A lower bound worked in full for BeCH₃ with C–H1 at 1.9 Å, (3e, 3o)

The model geometry is C3v, with these bond lengths in Å: Be–C 1.70; each C–H 1.10. Angle: H1–C–H2 107°. From there C–H1 is set to 1.9 Å, the pieces moving rigidly. H is the Coulomb Hamiltonian of 3 electrons in the 3 natural orbitals of a ²A′ CASSCF/cc-pVDZ solution, with 5 inner orbitals (4 a′, 1 a″) kept full.

Orbitals (Cs labels; main atomic weights):
1 (a′): σ(C–H1); H1 1s 52%, C 2p 43%
2 (a′): on Be; Be 2s 66%, Be 2p 27%
3 (a′): σ*(C–H1); H1 1s 47%, C 2p 45%

With E_pq = Σ_σ a†_pσ a_qσ, and leaving out the constant energy of the nuclei and inner orbitals, H = Σ h_pq E_pq + ½ Σ (pq|rs)(E_pq E_rs − δ_qr E_ps). The integrals below, rounded to whole millihartrees (mEh), define this finite model, whose lower bounds say nothing about the continuum. Those not related to them by permutation symmetry are zero.
h₁₁ = −1013, h₂₂ = −659, h₃₃ = −785, h₁₂ = 3, h₁₃ = 3, h₂₃ = −22
(11|11) = 455, (22|22) = 398, (33|33) = 491, (11|22) = 175, (11|33) = 460, (22|33) = 180
(12|12) = 2, (13|13) = 160, (23|23) = 3
(11|12) = −12, (11|13) = −31, (11|23) = 16, (12|13) = 10, (12|22) = 10, (12|33) = −12, (13|22) = 31, (13|23) = −7, (13|33) = −23, (22|23) = −14, (23|33) = 17

Enclose its lowest doublet energy E by a trial state and a certificate short enough to check.

Energy bounds are rounded outwards (lower ones down, upper ones up), and floors on eigenvalues and the certificate's constant are rounded down. Gaps come from the printed energies.

The determinant Φ with occupations |210⟩ has E₀ = 2h₁₁ + h₂₂ + (11|11) + 2(11|22) − (12|12) = −1882. These orthogonal functions have its spin:
E₃₁²Φ/2, with coupling to Φ (13|13) = 160, lies −2h₁₁ + 2h₃₃ − (11|11) + (33|33) − 2(11|22) + 2(22|33) + (12|12) − (23|23) = 501 above it
On Φ and these, H − E₀ has the lower triangle [0; 160, 501]. The coefficients 1, −0.29 give E ≤ −1882 − 50.6659/1.0841 ≤ −1928.73. Full CI, which is numerically exact, gives E ≤ −1929.333, so the correlation energy E₀ − E is 47.333 mEh.

On 3 electrons, H is a sum over pairs of K = (h + h′)/2 + v, where h and h′ act on the pair's two electrons and v is their repulsion. A doublet has on average 1.5 singlet and 1.5 triplet pairs. Each costs at least K's lowest eigenvalue for its spin (the D condition). The normalized pair 11 has 2×(−1013)/2 + 455 = −558.0, and 12 has (−1013 − 659)/2 + 175 ± 2. Here are K's blocks, as rounded lower triangles, each with a floor on its eigenvalues that was proved by exact elimination.
Singlet 11, 12, 13, 22, 23, 33: [−558.0; −14.8, −659.0; −41.7, 15.0, −279.0; 2.0, 16.3, 0, −261.0; 14.1, 32.5, −17.5, −35.4, −539.0; 160.0, −9.9, −30.4, 3.0, 8.5, −294.0] ≥ −673.1
Triplet 12, 13, 23: [−663.0; −5.0, −599.0; −32.5, −3.5, −545.0] ≥ −671.9
So E ≥ −1.5×673.1 − 1.5×671.9 = −2017.5, a gap of 186% of the correlation energy.

Holes give the Q condition. The full shell has the Fock elements F₁₁ = −1013 + 455 + 2×175 − 2 + 2×460 − 160 = 550, F₂₂ = −659 + 398 + 2×175 − 2 + 2×180 − 3 = 444, F₃₃ = −785 + 491 + 2×460 − 160 + 2×180 − 3 = 823, F₁₂ = −16, F₁₃ = 11 and F₂₃ = 3, and the energy tr(h + F) = −640. Its 3 holes have −F for h and the same repulsion, and form 1.5 singlet and 1.5 triplet pairs.
Singlet 11, 12, 13, 22, 23, 33: [−95.0; −5.7, −320.0; −51.6, 24.5, −66.5; 2.0, 25.5, 0, −46.0; 14.1, 25.5, −11.0, −21.9, −450.5; 160.0, −9.9, −40.3, 3.0, 21.9, −332.0] ≥ −462.6
Triplet 12, 13, 23: [−324.0; 4.5, −386.5; −25.5, 3.0, −456.5] ≥ −461.5
So E ≥ −640 − 1.5×462.6 − 1.5×461.5 ≥ −2026.2, a gap of 205%.

Subtracting squares first does better. Let γ_pq = ⟨E_pq⟩ and Γ_pq,rs = Σ_στ ⟨a†_pσ a†_qτ a_sτ a_rσ⟩ = Γ_qp,sr = Γ_rs,pq in a real state, so that ⟨H⟩ = Σ h_pq γ_pq + ½ Σ (pr|qs) Γ_pq,rs. ‖B‖² is ⟨B†B⟩ summed over any spin components, P†_pq = a†_p↑a†_q↓ + a†_q↑a†_p↓ (one term if p = q), and σ_pq = a†_p σ a_q with Pauli's matrices.
s₁ = ‖P†₁₁ − 0.83P†₁₃ + 0.3P†₃₃ − 0.1P†₁₂‖² = 2.4878 − 1.6989γ₁₁ − 0.01γ₂₂ − 0.7789γ₃₃ + 0.2γ₁₂ + 2.158γ₁₃ − 0.166γ₂₃ + 0.5Γ₁₁,₁₁ + 0.01Γ₁₂,₁₂ + 0.01Γ₁₂,₂₁ + 0.6889Γ₁₃,₁₃ + 0.6889Γ₁₃,₃₁ + 0.045Γ₃₃,₃₃ − 0.2Γ₁₁,₁₂ − 1.66Γ₁₁,₁₃ + 0.3Γ₁₁,₃₃ + 0.166Γ₁₂,₁₃ + 0.166Γ₁₂,₃₁ − 0.06Γ₁₂,₃₃ − 0.498Γ₁₃,₃₃
s₂ = ‖P†₂₂ + 0.07P†₁₂‖² = 1.0098 − 0.0049γ₁₁ − 1.0049γ₂₂ − 0.14γ₁₂ + 0.0049Γ₁₂,₁₂ + 0.0049Γ₁₂,₂₁ + 0.5Γ₂₂,₂₂ + 0.14Γ₁₂,₂₂
s₃ = ‖σ₁₃ − 0.29σ₃₁ − 0.05σ₂₁ − 0.01σ₂₂‖² = 0.2598γ₁₁ + 0.0003γ₂₂ + 3γ₃₃ + 0.003γ₁₂ − 0.005Γ₁₂,₁₂ − 0.0025Γ₁₂,₂₁ − 2.1682Γ₁₃,₁₃ − 1.0841Γ₁₃,₃₁ − 0.0003Γ₂₂,₂₂ + 0.3Γ₁₁,₂₃ + 1.74Γ₁₁,₃₃ − 0.058Γ₁₂,₁₃ − 0.003Γ₁₂,₂₂ + 0.0284Γ₁₂,₂₃ − 0.029Γ₁₂,₃₁ + 0.0142Γ₁₂,₃₂
s₄ = ‖P†₁₃ + 0.77P†₁₁ + 0.22P†₃₃ + 0.06P†₁₂‖² = 2.6485 − 1.5965γ₁₁ − 0.0036γ₂₂ − 1.0484γ₃₃ − 0.0924γ₁₂ − 1.98γ₁₃ − 0.12γ₂₃ + 0.29645Γ₁₁,₁₁ + 0.0036Γ₁₂,₁₂ + 0.0036Γ₁₂,₂₁ + Γ₁₃,₁₃ + Γ₁₃,₃₁ + 0.0242Γ₃₃,₃₃ + 0.0924Γ₁₁,₁₂ + 1.54Γ₁₁,₁₃ + 0.1694Γ₁₁,₃₃ + 0.12Γ₁₂,₁₃ + 0.12Γ₁₂,₃₁ + 0.0264Γ₁₂,₃₃ + 0.44Γ₁₃,₃₃

In ⟨H⟩ − 91.3s₁ − 154.9s₂ − 47.8s₃ − 33.1s₄, these coefficients change:
constant: −2.4878×91.3 − 1.0098×154.9 − 2.6485×33.1 ≥ −471.22
γ₁₁: −1013 + 1.6989×91.3 + 0.0049×154.9 − 0.2598×47.8 + 1.5965×33.1 ≈ −816.71
γ₂₂: −659 + 0.01×91.3 + 1.0049×154.9 − 0.0003×47.8 + 0.0036×33.1 ≈ −502.32
γ₃₃: −785 + 0.7789×91.3 − 3×47.8 + 1.0484×33.1 ≈ −822.58
γ₁₂: 6 − 0.2×91.3 + 0.14×154.9 − 0.003×47.8 + 0.0924×33.1 ≈ 12.34
γ₁₃: 6 − 2.158×91.3 + 1.98×33.1 ≈ −125.49
γ₂₃: −44 + 0.166×91.3 + 0.12×33.1 ≈ −24.87
Γ₁₁,₁₁: 227.5 − 0.5×91.3 − 0.29645×33.1 ≈ 172.04
Γ₁₂,₁₂: 175 − 0.01×91.3 − 0.0049×154.9 + 0.005×47.8 − 0.0036×33.1 ≈ 173.45
Γ₁₂,₂₁: 2 − 0.01×91.3 − 0.0049×154.9 + 0.0025×47.8 − 0.0036×33.1 ≈ 0.33
Γ₁₃,₁₃: 460 − 0.6889×91.3 + 2.1682×47.8 − 33.1 ≈ 467.64
Γ₁₃,₃₁: 160 − 0.6889×91.3 + 1.0841×47.8 − 33.1 ≈ 115.82
Γ₂₂,₂₂: 199 − 0.5×154.9 + 0.0003×47.8 ≈ 121.56
Γ₃₃,₃₃: 245.5 − 0.045×91.3 − 0.0242×33.1 ≈ 240.59
Γ₁₁,₁₂: −24 + 0.2×91.3 − 0.0924×33.1 ≈ −8.8
Γ₁₁,₁₃: −62 + 1.66×91.3 − 1.54×33.1 ≈ 38.58
Γ₁₁,₂₃: 20 − 0.3×47.8 = 5.66
Γ₁₁,₃₃: 160 − 0.3×91.3 − 1.74×47.8 − 0.1694×33.1 ≈ 43.83
Γ₁₂,₁₃: 32 − 0.166×91.3 + 0.058×47.8 − 0.12×33.1 ≈ 15.64
Γ₁₂,₂₂: 20 − 0.14×154.9 + 0.003×47.8 ≈ −1.54
Γ₁₂,₂₃: −0.0284×47.8 ≈ −1.36
Γ₁₂,₃₁: 20 − 0.166×91.3 + 0.029×47.8 − 0.12×33.1 ≈ 2.26
Γ₁₂,₃₂: 62 − 0.0142×47.8 ≈ 61.32
Γ₁₂,₃₃: −14 + 0.06×91.3 − 0.0264×33.1 ≈ −9.4
Γ₁₃,₃₃: −46 + 0.498×91.3 − 0.44×33.1 ≈ −15.1
Sharing each, unrounded, among its equal moments gives new integrals, and a new K.
Singlet 11, 12, 13, 22, 23, 33: [−472.63; −1.86, −485.74; −17.08, 2.73, −236.18; 2.00, 3.27, 0, −259.19; 4.00, −1.39, −15.91, −28.59, −479.45; 43.83, −6.64, −55.04, 3.00, 15.25, −341.40] ≥ −486.17
Triplet 12, 13, 23: [−486.39; 0.48, −467.83; 0.03, −1.91, −485.45] ≥ −486.42
So E ≥ −471.22 − 1.5×486.17 − 1.5×486.42 ≥ −1930.11, a gap of 1.6%, and with the short trial state −1930.11 ≤ E ≤ −1928.73.

What each square buys, with the weights optimized afresh each time:
square | E ≥ with those up to it | E ≥ with all but it
s₁ | −1983.4 | −1983.7
s₂ | −1954.5 | −1983.4
s₃ | −1937.2 | −1938.2
s₄ | −1930.1 | −1937.2

A semidefinite program over all squares of aa, a†a† and a†a (DQG) certifies −1929.353 (a gap of 0.042%, in 0.02 s). Adding T1 and T2′, the sums of two squares of cubic operators whose three-electron terms cancel, gives −1929.334 (exact but for rounding).